Quantum Max Cut on a bipartite graph with 7 vertices and 7 edges

On 7 qubits, hᵢⱼ = (1 − SWAPᵢⱼ)/2 projects on a singlet. Bound the top eigenvalue λ of Σ hᵢⱼ over the 7 edges 1–2, 2–3, 3–4, 3–6, 4–5, 5–6, 6–7.

Bounds are rounded outwards (lower ones down, upper ones up). Percentages come from the printed bounds, and the share of λ that the matching achieves is rounded down.

Any state's score bounds λ from below. A maximum cut, {1,3,5,7} | {2,4,6}, takes every edge, and scores 7/2 as a product state. Singlets on the matching 2–3, 4–5, 6–7 leave 1/4 on the other edges, and score 3 + 4/4 = 4.

From above, a star of d edges has Σh ≤ (d+1)/2, so the positive parts of 2⟨h⟩ − 1 form a fractional matching. Its dual, yᵢ + yⱼ ≥ 1 with y = 1 on {2,4,6} (0 elsewhere), gives λ ≤ (7 + 3)/2 = 5.

Squares of Hermitian operators are nonnegative, and expand by h² = h and {hᵢⱼ, hᵢₖ} = (hᵢⱼ + hᵢₖ − hⱼₖ)/2.
  (3 − 2(h₁₂ + h₂₃))² = 9 − 6(h₁₂ + h₂₃) − 2h₁₃, weight 1
  (3 − 2(h₃₄ + h₄₅))² = 9 − 6(h₃₄ + h₄₅) − 2h₃₅, weight 1
  (2 − (h₃₆ + h₅₆ + h₆₇))² = 4 − 2(h₃₆ + h₅₆ + h₆₇) − 0.5(h₃₅ + h₃₇ + h₅₇), weight 3
The weighted sum is ≥ 0, with constant 9 + 9 + 3×4 = 30. Dropping non-edges, each coefficient of −h should reach 6:
  1–2: 6
  2–3: 6
  3–4: 6
  3–6: 3×2 = 6
  4–5: 6
  5–6: 3×2 = 6
  6–7: 3×2 = 6
So λ ≤ 30/6 = 5.

Diagonalization certifies 4.82617 ≤ λ ≤ 4.82618. Measured from the lower end, the stars are 3.6% off and these squares 3.6%. At level k of a hierarchy, a semidefinite program finds the best sum of squares of degree-k polynomials in Paulis or swaps:
  Pauli level 1 (21 moments): λ ≤ 7.0001, 45% off
  swap level 1 (126 moments): λ ≤ 4.8438, 0.37% off
  Pauli level 2 (126 moments): λ ≤ 4.8283, 0.044% off
  swap level 2 (231 moments, 1 s): λ ≤ 4.82618, <0.001% off

Uncertified ⟨h⟩ at swap level 1 (in brackets, the top eigenstate): 0.88 (0.91) on 1–2, 0.56 (0.52) on 2–3, 0.68 (0.69) on 3–4, 0.61 (0.61) on 3–6, 0.78 (0.77) on 4–5, 0.64 (0.63) on 5–6, 0.70 (0.70) on 6–7.

Total spin 7/2 scores 0. For each lower total spin S, the top eigenvalue, and its bound from swap level 1 with ⟨hS²⟩ = S(S+1)⟨h⟩ imposed:
  S = 5/2, irrep [6,1], dimension 7 − 1 = 6: x/2 ≈ 2.430, where x³ − 9x² + 23x − 14 = 0; bound 2.431
  S = 3/2, irrep [5,2], dimension 21 − 7 = 14: 3.895; bound 3.975
  S = 1/2, irrep [4,3], dimension 35 − 21 = 14: 4.826; bound 4.842
Only S = 1/2 has a bound reaching λ.

By the printed squares alone, the matching achieves 4/5 ≥ 80.0% of λ.